Temple's inequality for a sum of exponentials

(a) A particle in three dimensions has H = −∇² + V with V = −20e^(−r) + 16e^(−3r) (ħ²/2m = 1). E₀ is its lowest energy. Enclose E₀ from the mean and variance of H in simple states, with a proved bound on the next level.
(b) As in (a), with V = −36e^(−r) + 16e^(−3r).

Bounds are rounded outwards (lower ones down, upper ones up), ρ is rounded down, and energy variances are rounded up. Gaps and percentages come from the rounded numbers as printed.

(a) The ground state has no node, so work among s states. On u = rψ, with u(0) = 0, H acts as −u″ + Vu. Put z = 1 − e^(−r) ∈ (0, 1), so that z′ = 1 − z and V = −4 − 28z + 48z² − 16z³.

Let E₁ be the bottom of the rest of the spectrum in this sector. The Hulthén potential V₀ = −7/z has levels eₙ = −(7 + (n + 1)²)²/(2n + 2)² while (n + 1)² < 7, and a continuum from −7. Since
  z(V − V₀ − 22/5) = 7 − 42z/5 − 28z² + 48z³ − 16z⁴ = (z − 7/10)²[z(128/5 − 16z) + 217/50] + (567/50)(z − 59/90)² ≥ 0
min–max gives E₁ ≥ −121/16 + 22/5 = −253/80.

If E₁ ≥ ρ, then (H − E₀)(H − ρ) ≥ 0, so a state of mean energy η < ρ and variance σ² gives Temple's bounds η − σ²/(ρ − η) ≤ E₀ ≤ η. Take ρ = −16/5.

For u = (1 + 2z)φ with φ = z e^(−r), (H + 4)u = (−1/z + 16 − 46z − 8z² + 80z³ − 32z⁴)φ. Averaging over the normalized φ², ⟨zⁿ⁺¹⟩/⟨zⁿ⟩ = (n + 3)/(n + 5), so ⟨1/z²⟩ = 6, ⟨1/z⟩ = 2, ⟨z⟩ = 3/5, ⟨z²⟩ = 2/5, ⟨z³⟩ = 2/7, ⟨z⁴⟩ = 3/14, ⟨z⁵⟩ = 1/6, ⟨z⁶⟩ = 2/15, ⟨z⁷⟩ = 6/55 and ⟨z⁸⟩ = 1/11. Then
  ‖u‖² = ⟨1 + 4z + 4z²⟩ = 1 + 12/5 + 8/5 = 5
  (u, (H + 4)u) = ⟨−1/z + 14 − 14z − 100z² + 64z³ + 128z⁴ − 64z⁵⟩ = −2 + 14 − 42/5 − 40 + 128/7 + 192/7 − 32/3 = −142/105
  ‖(H + 4)u‖² = ⟨1/z² − 32/z + 348 − 1456z + 1700z² + 3360z³ − 8320z⁴ + 1664z⁵ + 6912z⁶ − 5120z⁷ + 1024z⁸⟩ = 6 − 64 + 348 − 4368/5 + 680 + 960 − 12480/7 + 832/3 + 4608/5 − 6144/11 + 1024/11 = 1622/231
so η = −4 + (−142/105)/5 = −2242/525 and σ² = (1622/231)/5 − (142/525)² < 1.34. Thus E₀ ≥ −2242/525 − 1.34/(−16/5 + 2242/525) > −5.53.

So −5.53 ≤ E₀ ≤ −4.27, a gap of 31% of the zero-point energy (4.03). Numerically (uncertified) E₀ ≈ −4.577. On the same scale the lower bound misses it by 24%, and the upper by 7.6%. By Eckart's inequality this state has a squared overlap of at least (ρ − η)/(ρ − E₀) ≥ (562/525)/(−16/5 + 5.53) ≥ 0.45 with the true one.

(b) Put z = 1 − e^(−r) ∈ (0, 1), so that z′ = 1 − z and V = −20 − 12z + 48z² − 16z³.

The Hulthén potential V₀ = −9/z has levels eₙ = −(9 + (n + 1)²)²/(2n + 2)² while (n + 1)² < 9, and a continuum from −9. Since
  z(V − V₀ − 4/3) = 9 − 64z/3 − 12z² + 48z³ − 16z⁴ = z(z − 1/2)²(32 − 16z) + 24(z − 11/18)² + 1/27 ≥ 0
min–max gives E₁ ≥ −169/16 + 4/3 = −443/48.

Take ρ = −37/4.

For u = φ = z e^(−r), (H + 24)u = (3/z − 12z + 48z² − 16z³)φ. Averaging over the normalized φ², ⟨zⁿ⁺¹⟩/⟨zⁿ⟩ = (n + 3)/(n + 5), so ⟨1/z²⟩ = 6, ⟨1/z⟩ = 2, ⟨z⟩ = 3/5, ⟨z²⟩ = 2/5, ⟨z³⟩ = 2/7, ⟨z⁴⟩ = 3/14, ⟨z⁵⟩ = 1/6 and ⟨z⁶⟩ = 2/15. Then
  (u, (H + 24)u) = ⟨3/z − 12z + 48z² − 16z³⟩ = 6 − 36/5 + 96/5 − 32/7 = 94/7
  ‖(H + 24)u‖² = ⟨9/z² − 72 + 288z + 48z² − 1152z³ + 2688z⁴ − 1536z⁵ + 256z⁶⟩ = 54 − 72 + 864/5 + 96/5 − 2304/7 + 576 − 256 + 512/15 = 20894/105
so η = −24 + 94/7 = −74/7 and σ² = 20894/105 − (94/7)² = 13718/735. Thus E₀ ≥ −74/7 − (13718/735)/(−37/4 + 74/7) = −13706/555 > −24.70.

For u = (1 + 5z/2)φ with φ = z e^(−2r), (H + 12)u = (18 − 72z + 18z² + 104z³ − 40z⁴)φ. Averaging over the normalized φ², ⟨zⁿ⁺¹⟩/⟨zⁿ⟩ = (n + 3)/(n + 7), so ⟨z⟩ = 3/7, ⟨z²⟩ = 3/14, ⟨z³⟩ = 5/42, ⟨z⁴⟩ = 1/14, ⟨z⁵⟩ = 1/22, ⟨z⁶⟩ = 1/33, ⟨z⁷⟩ = 3/143 and ⟨z⁸⟩ = 15/1001. Then
  ‖u‖² = ⟨1 + 5z + 25z²/4⟩ = 1 + 15/7 + 75/56 = 251/56
  (u, (H + 12)u) = ⟨18 − 27z − 162z² + 149z³ + 220z⁴ − 100z⁵⟩ = 18 − 81/7 − 243/7 + 745/42 + 110/7 − 50/11 = 41/66
  ‖(H + 12)u‖² = ⟨324 − 2592z + 5832z² + 1152z³ − 16092z⁴ + 9504z⁵ + 9376z⁶ − 8320z⁷ + 1600z⁸⟩ = 324 − 7776/7 + 8748/7 + 960/7 − 8046/7 + 432 + 9376/33 − 1920/11 + 24000/1001 = 48418/3003
so η = −12 + (41/66)/(251/56) = −98248/8283 and σ² = (48418/3003)/(251/56) − (1148/8283)² < 3.58. Thus E₀ ≥ −98248/8283 − 3.58/(−37/4 + 98248/8283) > −13.24.

So −13.24 ≤ E₀ ≤ −11.86, a gap of 16% of the zero-point energy (8.75). Numerically (uncertified) E₀ ≈ −12.033. On the same scale the lower bounds −24.70 and −13.24 miss it by 145% and 14%, and the upper bounds −10.57 and −11.86 by 17% and 2.0%. Weinstein's η − σ, which is first order in σ, gives only E₀ ≥ −13.76 for the last state.